Ground-state bootstrap of a Kerr oscillator with two- and three-photon driving

A bosonic mode a has, with no cut-off on the number of quanta,
  H = a†²a² − 2a†a − 0.5(a†² + a²) + 0.5(a†³ + a³).
Bound its lowest eigenvalue E₀ on both sides.

Bounds, including derived ones, are rounded outwards (lower ones down, upper ones up). Widths and growth factors come from the printed numbers, and keep two significant digits.

Means are taken in a ground state, averaged over complex conjugation, so they are real. The equation of motion is
  [a, H] = 2a†a² + 1.5a†² − a† − 2a
For y(m, n) = ⟨a†ᵐaⁿ⟩, stationarity is the recursion
  2(m − n) y(m + 1, n + 1) − 1.5n y(m + 2, n − 1) + 1.5m y(m − 1, n + 2) + n y(m + 1, n − 1) + (m − n)(m + n − 3) y(m, n) − m y(m − 1, n + 1) − 1.5n(n − 1) y(m + 1, n − 2) + 1.5m(m − 1) y(m − 2, n + 1) + 0.5n(n − 1) y(m, n − 2) − 0.5m(m − 1) y(m − 2, n) − 0.5n(n − 2)(n − 1) y(m, n − 3) + 0.5m(m − 2)(m − 1) y(m − 3, n) = 0
Some of its first cases, as ⟨[O, H]⟩ = 0, are
  O = a: 2⟨a†a²⟩ + 1.5⟨a²⟩ − 3⟨a⟩ = 0
  O = a²: 4⟨a†a³⟩ + 3⟨a†a²⟩ − 2⟨a²⟩ − 2⟨a†a⟩ + 3⟨a⟩ − 1 = 0
  O = a†a²: 2⟨a†²a³⟩ − 1.5⟨a⁴⟩ + 3⟨a†a³⟩ + ⟨a³⟩ − 2⟨a†a²⟩ + 3⟨a²⟩ − ⟨a⟩ = 0
  O = a³: 6⟨a†a⁴⟩ + 4.5⟨a†²a²⟩ − 3⟨a†a²⟩ + 9⟨a†a⟩ − 3⟨a⟩ + 3 = 0
No operator lowers the ground energy, so ⟨O†[H, O]⟩ ≥ 0:
  O = a: −2⟨a†²a²⟩ − 1.5⟨a³⟩ + ⟨a²⟩ + 2⟨a†a⟩ ≥ 0
  O = a†: 2⟨a†²a²⟩ + 1.5⟨a³⟩ − ⟨a²⟩ + 2⟨a†a⟩ − 2 ≥ 0
  O = a†a: −4.5⟨a³⟩ + 2⟨a²⟩ ≥ 0
  O = a²: −4⟨a†³a³⟩ − 3⟨a†a⁴⟩ + 2⟨a†a³⟩ + 2⟨a†²a²⟩ − 3⟨a³⟩ + ⟨a²⟩ ≥ 0
  O = a†²: 4⟨a†³a³⟩ + 3⟨a†a⁴⟩ − 2⟨a†a³⟩ + 22⟨a†²a²⟩ + 9⟨a³⟩ − 5⟨a²⟩ + 16⟨a†a⟩ − 4 ≥ 0

For a short certificate, H equals −5.62 + v†Gv, where the positive pivots of G's Gaussian elimination show that it is a sum of squares:
  v = (a², a†a, a†², a, a†, 1), G = [0.34567, 0.1549, 0, 0.02362, 0.4189, −0.5947; 0.1549, 0.6097, −0.1549, −0.27114, 0.2714, −1.73; 0, −0.1549, 0.04463, 0.0811, −0.02388, 0.4197; 0.02362, −0.27114, 0.0811, 0.15038, −0.0152, 0.7231; 0.4189, 0.2714, −0.02388, −0.0152, 0.5214, −0.94674; −0.5947, −1.73, 0.4197, 0.7231, −0.94674, 5.00934], pivots ≈ 0.35, 0.54, 2.2×10⁻⁴, 0.0014, 6.4×10⁻⁴, 0.021
So E₀ ≥ −5.62.

By themselves, squares O†O with O above degree 2 add nothing, since their leading terms can't cancel. They count in the rows that impose both ⟨O†O⟩ ≥ 0 and ⟨O†[H, O]⟩ ≥ 0. The table has the least and greatest ⟨H⟩ that the constraints allow, for all O up to a degree, from exactly checked semidefinite duals. The width between them is relative to 0.0865, the best upper bound's gain over the best coherent state, whose energy is about −5.2479.

constraints | free moments | lower | upper | width | seconds
squares only | 8 | −5.5919 | none | — | 0.01
both, degree 2 | 8 | −5.5919 | −0.9450 | 54 | 0.02
both, degree 3 | 11 | −5.3521 | −1.7165 | 42 | 0.04
both, degree 4 | 14 | −5.334419 | −2.8131 | 29 | 0.07
both, degree 5 | 17 | −5.3343917291 | −5.2888 | 0.53 | 0.1
both, degree 6 | 20 | −5.3343917290 | −5.3343917289 | 1.2×10⁻⁹ | 0.3

A trial state with 70 oscillator states gives E₀ ≤ −5.3343917289. With constraints left out at degree 5, and a looser tolerance that alone can cost up to 9×10⁻¹⁰, each bound's distance from the opposite end of the best interval, [−5.3343917290, −5.3343917289], grows by the factor in brackets:

restriction | lower | upper
O above degree 2 only annihilates | −5.3430 (×4.3×10⁷) | −2.2080 (×69)
O above degree 2 has at most one creation operator | −5.33482 (×2.1×10⁶) | −2.8644 (×54)
⟨O†[H, O]⟩ ≥ 0 only to degree 4, stationarity kept | −5.3343917302 (×6.5) | −5.0744 (×5.7)
⟨O†O⟩ only to degree 4 | −5.334391749 (×100) | −3.8326 (×33)

With ⟨H⟩ at most the trial state's energy, the constraints bound other means, beside uncertified values.

mean of | certified at degree 5 | an optimum with squares only
a†a | [2.73669, 2.73670] | 2.84
a†²a² | [7.35500, 7.35501] | 6.38
a† + a | [−3.28023, −3.28022] | −1.73
a†² + a² | [5.35720, 5.35721] | 3.11

The best coherent state, rounded to a = −1.7, gives E₀ ≤ −5.2309. The ratio ⟨a†²a²⟩/⟨a†a⟩² is in [0.9820, 0.9821], so the number distribution is narrower than Poisson's.